An image state above a dielectric film

A film of thickness d = 2 and permittivity 2 lies on a substrate of permittivity 6, so v = (1/12)/z + (1/9)Σ (−1/6)ⁿ⁻¹/(z + 2n) over n ≥ 1. In atomic units H = −½ d²/dz² + V on the continuum z > 0, with a hard wall at 0 and V = −v. Enclose E, the third level.

Bounds are rounded outwards (lower ones down, upper ones up), and coefficients so as to raise the parabola. Gaps and percentages come from the printed numbers.

Near 0, v ≈ (1/12)/z + 0.05138, and far out v ≈ (5/28)/z − (8/49)/z². Since V ≥ −(5/28)/z, the Coulomb level with two nodes, n = 3, gives E ≥ −(5/28)²/(2·3²) = −25/14112. V is concave in z², so it lies below the parabola −0.001564 + 0.00000001799z² that touches at z = 170. Its frequency is ω = √0.00000003598, so E ≤ −0.001564 + 5.5ω ≤ −0.00052.

Some values, each from the unrounded v:
z | z·v | V | parabola
3 | 0.143 | −0.0477 | −0.00156
8 | 0.161 | −0.0202 | −0.00156
20 | 0.171 | −0.00855 | −0.00156
40 | 0.175 | −0.00437 | −0.00154
60 | 0.176 | −0.00293 | −0.00150
80 | 0.177 | −0.00221 | −0.00145
100 | 0.177 | −0.00177 | −0.00138
200 | 0.178 | −8.89e-4 | −8.44e-4
400 | 0.178 | −4.45e-4 | 0.00131

Temple's E ≥ ⟨H⟩ − variance/(ρ − ⟨H⟩) needs a floor ρ under all but three levels. Counting nodes in a staircase below V gives ρ = −0.000938.

Lehmann's and Ritz's bounds from z (1 + (α − 1/12)z)exp(−αz), with a geometric sequence of α chosen afresh in each row. The moments (uncertified) are Ritz's, and the variance is that of the mixture with the highest Temple bound. Gaps are relative to the binding at the best upper bound.
functions | first α | ratio | ⟨z⟩ | ⟨v⟩ | variance | lower | upper | gap/binding | seconds, given the α
3 | 0.039 | 1.5 | 105 | 0.00209 | 1.7e-7 | −0.00181 | −0.00146 | 0.22 | 0.02
4 | 0.04 | 1.5 | 89.1 | 0.00295 | 9.0e-8 | −0.00171 | −0.00156 | 0.095 | 0.03
5 | 0.04 | 1.5 | 88.2 | 0.00296 | 5.1e-8 | −0.001621 | −0.001569 | 0.033 | 0.03
7 | 0.05 | 1.3 | 83.9 | 0.00304 | 7.1e-9 | −0.0015912 | −0.0015826 | 0.0054 | 0.04
10 | 0.05 | 1.3 | 83.8 | 0.00305 | 5.6e-11 | −0.001582812 | −0.001582734 | 4.9e-5 | 0.04
14 | 0.03 | 1.3 | 83.7 | 0.00305 | 7.7e-13 | −0.00158274375 | −0.00158274276 | 6.3e-7 | 0.06

So −0.00158274375 ≤ E ≤ −0.00158274276. Half of the variance comes from z < 19 with three functions, and from z < 7.0 with 14. Relative to the binding energy, the earlier lower bound falls short of the best upper one by 12% (Coulomb). The state is bound by about 43.1 meV, 4.4 nm above the wall on average.

Some low levels:
level | parabola | lower | upper
1 | −0.00625 | −0.0116569 | −0.0116568
2 | −0.001267 | −0.0033765 | −0.0033762
3 | −0.00052 | −0.0015828 | −0.0015827
4 | −0.00028 | −0.0009151 | −0.0009150
The first two levels' upper bounds give binding energies in the ratio 3.5, against 4 for 1/z.